Sharing out the kinetic energy in H₄³⁺ as an uneven chain

Nuclei 1–4, each of charge 1, are fixed on the z axis at 0, 0.6, 1.5 and 2.7. An electron in ℝ³, at distances r₁, …, r₄ from them, has H = −½Δ − 1/r₁ − 1/r₂ − 1/r₃ − 1/r₄ in atomic units. How well do fragments of fewer than 4 nuclei bound its ground energy E from below?

Bounds are rounded outwards (lower ones down, upper ones up). Gaps, and the percentages of them closed, come from the printed bounds.

The point group is C∞v, and no two sites are equivalent. The distances are
site | to 1 | to 2 | to 3 | to 4
1 | 0 | 0.6 | 1.5 | 2.7
2 | 0.6 | 0 | 0.9 | 2.1
3 | 1.5 | 0.9 | 0 | 1.2
4 | 2.7 | 2.1 | 1.2 | 0

If H is an average of Hamiltonians with charges on fewer sites, E is at least the average of their ground energies, since H's ground state is a trial state for each of these fragments. Single atoms do best with charge 4 each and the weights 1/4, 1/4, 1/4 and 1/4, which gives E ≥ −8. For more sites, a search with linear programs picks weights, and charges in steps of 0.25. Pairs are certified in spheroidal coordinates, larger fragments by Birman–Schwinger.

With nearest-neighbour pairs:
−½Δ − 1.75/r₁ − 1.75/r₂ (sites 0.6 apart) ≥ −4.374, weight 4/7
−½Δ − 2.25/r₃ − 2.25/r₄ (sites 1.2 apart) ≥ −4.851, weight 2/7
−½Δ − 2.5/r₃ − 2.5/r₄ ≥ −5.694, weight 1/7
The charges add up: (4/7)(1.75) = 1 on {1}; (4/7)(1.75) = 1 on {2}; (2/7)(2.25) + (1/7)(2.5) = 1 on {3}; (2/7)(2.25) + (1/7)(2.5) = 1 on {4}. So E ≥ −(4/7)(4.374) − (2/7)(4.851) − (1/7)(5.694) ≥ −4.699.

With all pairs:
−½Δ − 2/r₁ − 2/r₃ (sites 1.5 apart) ≥ −3.644, weight 1/2
−½Δ − 2/r₂ − 2/r₄ (sites 2.1 apart) ≥ −3.116, weight 1/2
The charges add up: (1/2)(2) = 1 on {1}; (1/2)(2) = 1 on {2}; (1/2)(2) = 1 on {3}; (1/2)(2) = 1 on {4}. So E ≥ −(1/2)(3.644) − (1/2)(3.116) ≥ −3.380.

With triples:
−½Δ − 1.25/r₁ − 0.75/r₂ − 1.5/r₃ (sites 0.6, 1.5, 0.9 apart) ≥ −3.100, weight 10/27
−½Δ − 0.75/r₁ − 1.5/r₂ − 1.75/r₄ (sites 0.6, 2.7, 2.1 apart) ≥ −2.942, weight 2/9
−½Δ − 2/r₁ − 1.5/r₃ − 1.5/r₄ (sites 1.5, 2.7, 1.2 apart) ≥ −3.873, weight 5/27
−½Δ − 1.75/r₂ − 0.75/r₃ − 1.5/r₄ (sites 0.9, 2.1, 1.2 apart) ≥ −3.210, weight 2/9
The charges add up: (10/27)(1.25) + (2/9)(0.75) + (5/27)(2) = 1 on {1}; (10/27)(0.75) + (2/9)(1.5) + (2/9)(1.75) = 1 on {2}; (10/27)(1.5) + (5/27)(1.5) + (2/9)(0.75) = 1 on {3}; (2/9)(1.75) + (5/27)(1.5) + (2/9)(1.5) = 1 on {4}. So E ≥ −(10/27)(3.100) − (2/9)(2.942) − (5/27)(3.873) − (2/9)(3.210) ≥ −3.233.

All 4 nuclei together, with 20 Sturmian shells each, give −3.11256 ≤ E ≤ −3.11159 in 1.2 s. Gaps are measured from −3.11159.
fragments | site sets tried | lower | gap/(−E) | previous gap closed | added time
atoms | 4 | −8 | 157% | – | –
nearest-neighbour pairs | 3 | −4.699 | 51% | 68% | 0.4 s
all pairs | 6 | −3.380 | 8.6% | 83% | 0.5 s
triples | 4 | −3.233 | 3.9% | 55% | 5.5 s

By weight, the chosen pairs are 1.80 apart, against 1.50 over all 6 pairs. Searching again without one pair takes −3.380 to −3.701 for {1,3} and −3.701 for {2,4}. The pair bound lets each fragment choose its own state, with these uncertified moments:
state | ⟨−½Δ⟩ | ⟨1/r⟩ at 1 | ⟨1/r⟩ at 2 | ⟨1/r⟩ at 3 | ⟨1/r⟩ at 4
{1,3}, charges 2, 2 | 1.90 | 1.39 | – | 1.39 | –
{2,4}, charges 2, 2 | 1.75 | – | 1.22 | – | 1.22
all 4 | 1.4 | 1.19 | 1.53 | 1.21 | 0.575
On average they pay 1.83 of kinetic energy for 5.21 of attraction, where the real state pays 1.4 for 4.5.

The nuclei repel by at least 5.124, so the −4.699 from nearest-neighbour pairs, unlike the atoms' bound, puts this geometry above −0.5, the energy of hydrogen and 3 distant bare nuclei.